Density-matrix conditions for 1,2,4-triazine in the Hubbard model

The molecule is C₃H₃N₃, with the SMILES c1cnncn1. Its six heavy atoms, numbered in that order, have one π orbital each, and the six bonds are 1–2–3–4–5–6 and 1–6. The Hamiltonian is H = −t Σ hᵢⱼ + Σ εᵢnᵢ + U Σ nᵢ↑nᵢ↓, where hᵢⱼ = Σσ (c†ᵢσ cⱼσ + h.c.) hops along a bond. Here t = 1 and U = 2, so energies are in units of t. The site energy εᵢ is −0.5 on nitrogens 3, 4 and 6, and 0 elsewhere.

We bound E₀, the lowest energy of this finite lattice model with six π electrons and any spin, by minimizing ⟨H⟩ under conditions that every two-electron density matrix obeys. The dual solutions are verified in interval arithmetic.

Bounds are rounded outwards (lower ones down, upper ones up). Gaps, gains and their percentages come from the printed numbers.

The Hückel levels are −2.279, −1.400, −1.115, 0.615, 0.900 and 1.779, so six free electrons close a shell below a gap of 1.730. The best determinant found gives E₀ ≤ −6.5585 and a Lanczos vector of spin 0 over 400 determinants gives E₀ ≤ −6.9592, a correlation energy of 0.4007.

Averaged over spin rotations, the one- and two-electron density matrices have 372 distinct entries, which fix ⟨H⟩ and are tied by ⟨Σnᵢ⟩ = 6 and ⟨c†c(Σnᵢ − 6)⟩ = 0. Condition D asks for ⟨A†A⟩ ≥ 0 for every combination A of products cc, which gives blocks of 21 singlet and 15 triplet pairs. Alone, it lets all 15 electron pairs take the ground state of two electrons with the one-body terms divided by 5. That energy is at least −0.8243 for a singlet and −0.7359 for a triplet, so E₀ ≥ 15×(−0.8243) = −12.3645. This puts 5.13 electrons in one orbital.

Q does the same for c†c†, and G for c†c less a constant, with 36 charge and 36 spin operators. T1 and T2 ask for ⟨A†A + AA†⟩ ≥ 0 with A made of ccc or of c†cc, in which three-electron terms cancel; T2 has 216 spin-½ and 90 spin-3/2 operators.

conditions | largest block | seconds | E₀ ≥ | gap/correlation energy
DQ | 21 | 0.1 | −7.583 | 156%
DG | 36 | 0.3 | −7.0434 | 21%
DQG | 36 | 0.4 | −7.0250 | 16%
DQG + T1 | 70 | 0.8 | −6.9704 | 2.8%
DQG + T2 terms within a bond | 42 | 0.5 | −7.0250 | 16%
DQG + T2 terms on any two atoms | 96 | 0.7 | −6.9967 | 9.4%
DQG + T1 + T2 | 216 | 5.7 | −6.9634 | 1.0%

The optima found violate the missing conditions by these lowest eigenvalues, for A with a unit vector of coefficients over distinct products of spin orbitals.

optimum | Q (singlet, triplet) | G (charge, spin) | T1 (spin ½, 3/2) | T2 (spin ½, 3/2)
D | −1.8, −1.8 | −2.9, −10 | −2.0, −2.0 | −10, −10
DQ | imposed | −0.22, −0.22 | −0.082, −0.037 | −0.29, −0.22
DG | −0.039, −0.0025 | imposed | −0.038, −0.015 | −0.050, −0.023
DQG | imposed | imposed | −0.011, −0.012 | −0.021, −0.015
DQG + T1 | imposed | imposed | imposed | −0.00094, −0.00037

A most violated T2 operator at the DQG optimum has 1%, 39% and 60% of its weight on one, two and three atoms. Of the 0.0616 that T1 and T2 gain together, T1 alone brings 89% and T2 within bonds 0%. Taking one block out of DQG lowers its unrounded bound by 0.141 for G's spin block, 0.079 for G's charge block, 0.017 for D's singlets and 0.017 for Q's singlets, and by under 0.001 for D's triplets or Q's triplets. Some of the uncertified optimal moments compare with the trial state's as follows.

moment | DQ | DQG | all five | trial state
⟨n₁⟩ | 0.950 | 0.935 | 0.933 | 0.933
⟨n₂⟩ | 0.960 | 0.948 | 0.946 | 0.946
⟨n₃⟩ | 1.040 | 1.052 | 1.054 | 1.054
⟨n₄⟩ | 1.050 | 1.065 | 1.067 | 1.067
⟨n₅⟩ | 0.939 | 0.923 | 0.920 | 0.920
⟨n₁↑n₁↓⟩ | 0.090 | 0.140 | 0.149 | 0.150
⟨n₂↑n₂↓⟩ | 0.095 | 0.146 | 0.155 | 0.156
⟨n₃↑n₃↓⟩ | 0.135 | 0.198 | 0.209 | 0.210
⟨n₄↑n₄↓⟩ | 0.140 | 0.205 | 0.216 | 0.217
⟨n₅↑n₅↓⟩ | 0.085 | 0.135 | 0.143 | 0.144
⟨h₁₂⟩ | 1.222 | 1.237 | 1.245 | 1.246
⟨h₁₆⟩ | 1.238 | 1.258 | 1.268 | 1.270
⟨h₂₃⟩ | 1.243 | 1.264 | 1.275 | 1.277
⟨h₃₄⟩ | 1.222 | 1.237 | 1.245 | 1.246
⟨h₄₅⟩ | 1.238 | 1.258 | 1.268 | 1.270
⟨S₁·S₂⟩ | −0.391 | −0.243 | −0.232 | −0.231
⟨S₁·S₆⟩ | −0.398 | −0.250 | −0.241 | −0.240
⟨S₂·S₃⟩ | −0.400 | −0.253 | −0.243 | −0.243
⟨S₃·S₄⟩ | −0.391 | −0.243 | −0.232 | −0.231
natural occupation 2 | 1.926 | 1.928 | 1.936 | 1.939
natural occupation 3 | 1.926 | 1.927 | 1.933 | 1.936
natural occupation 4 | 0.074 | 0.073 | 0.066 | 0.064
natural occupation 5 | 0.074 | 0.072 | 0.064 | 0.061

As the electron number N varies, the first three rungs give these lower bounds.

N | best determinant | trial spin | E₀ ≤ | DQ | DG | DQG | last gap/correlation energy
4 | −6.056 | 1 | −6.246 | −6.518 | −6.360 | −6.335 | 47%
5 | −6.445 | 1/2 | −6.754 | −7.225 | −6.933 | −6.859 | 34%
6 | −6.5585 | 0 | −6.9592 | −7.583 | −7.0434 | −7.0250 | 16%
7 | −4.945 | 1/2 | −5.254 | −5.725 | −5.555 | −5.359 | 34%
8 | −3.056 | 1 | −3.246 | −3.518 | −3.624 | −3.335 | 47%